Exactly solvable pieces for the SU(3) Heisenberg model on the pendant-spin square lattice, J = (1, 3/4)

SU(3) spins, each with three colours, sit on the infinite square lattice with one extra site hanging from every site. Its 2D cell has two sites (A, B), and A(1,0) is A shifted by (1,0) cells. Each cell's three bonds form two symmetry classes:
class 1, J₁ = 1: A–A(1,0), A–A(0,1) (making a connected net)
class 2, J₂ = 3/4: A–B (to the pendant sites, making dimers)
H = Σ J Pᵢⱼ counts each bond once, and Pᵢⱼ swaps two sites' colours. Bound the ground-state energy per site, e.

Let pₖ be the mean of ⟨P⟩ over class k. The classes have 1 and 1/2 bonds per site, so e = p₁ + (3/8)p₂. An operator inequality on a small piece, averaged over its symmetry copies, constrains p₁ and p₂ in any state. Minimizing e under such constraints gives a lower bound. A piece's sites are numbered as listed. The sum C of all swaps within a set equals Σ (column − row) over the boxes of its Young diagram, which has at most three rows, and subsets' diagrams combine by the Littlewood–Richardson rule. Diagrams are given by row lengths, in the order of the C terms.

Single bonds allow −1 ≤ p₁, p₂ ≤ 1, so e ≥ −11/8, with the optimum p = (−1, −1).

Stars.
(a) On the five-arm star {A, B, A(1,0), A(−1,0), A(0,1), A(0,−1)}, P₁₂+P₁₃+P₁₄+P₁₅+P₁₆ = C(1…6) − C(2…6) has minimum −2, at [3,2,1] [3,2] (C = 0, 2) and [4,1,1] [4,1] (C = 3, 5), and next −1, for example at [2³] [2,2,1] (C = −3, −2). Its bonds 1–3, 1–4, 1–5, 1–6 (class 1) and 1–2 (class 2) give 4p₁ + p₂ ≥ −2, which the last optimum's −5 violates.
By p₂ ≥ −1 and (a), e = (1/8)p₂ + (1/4)(4p₁ + p₂) ≥ −1/8 − 1/2 = −5/8, now at p = (−1/4, −1).

Complete multipartite pieces.
(b) On the square {A, A(1,1), A(1,0), A(0,1)} (opposite corners first), P₁₃+P₁₄+P₂₃+P₂₄ = C(1…4) − C(3,4) − C(1,2) has minimum −2, at [2,1,1] [2] [1,1] (C = −2, 1, −1) and [2,2] [2] [2] (C = 0, 1, 1), up to swapping like groups of sites, and next 0, for example at [2,1,1] [1,1] [1,1] (C = −2, −1, −1). Its four bonds of class 1 give 4p₁ ≥ −2, which the last optimum's −1 satisfies.
They gain nothing, as p = (−1/4, −1) still satisfies the one inequality kept for these pieces.

Trial states give upper bounds.
A group of n sites, antisymmetrized in n colours, has P = −1 inside. Between groups of n and m sites with s colours in common, ⟨P⟩ = s/(nm).
Colour {A, A(−1,0), B(−1,0)} with 1,2,3 and {B} with 1, and repeat by (1,1) and (1,−1). Then p₁ = (−1 + 3 × 1/3)/4 = 0 and p₂ = (−1 + 1/3)/2 = −1/3, so e ≤ −1/8 = −0.125.
Random colours have e = 11/24, and the trial state gains 7/12 on that.

Each row keeps the pieces above it, except in the last column. Gaps run from the exact fractions above to the −1/8 of the trial state, relative to that gain.
pieces added | inequalities kept for these pieces (the strongest for each left side) | e ≥ | gap | e ≥ from these and single bonds
single bonds | 4 | −1.3750 | 214% | −1.3750
stars | 5 | −0.6250 | 86% | −0.6250
complete multipartite pieces | 1 | −0.6250 | 86% | −0.8750
The last column also rests on:
  for complete multipartite pieces, e = (3/8)p₂ + (1/4)(4p₁) ≥ −3/8 − 1/2 = −7/8
Of the inequalities kept in all rows together, four aren't printed above, as no bound in the table needs them.

So −0.6250 ≤ e ≤ −0.1250. The trial state leaves slack 2/3 in p₂ ≥ −1 and 5/3 in (a). Multiplied by 1/8 and 1/4, that is 17% and 83% of the gap of 1/2. With e ≤ −1/8, the inequalities above force −0.500 ≤ p₁ ≤ 0.250.

Varying J₂ alone needs no new inequality. The bound is then a broken line:
J₂ | optimal p | e ≥
0 to 1/2 | (−1/2, 0) | −1/2
1/2 to 2 | (−1/4, −1) | −1/4 − (1/2)J₂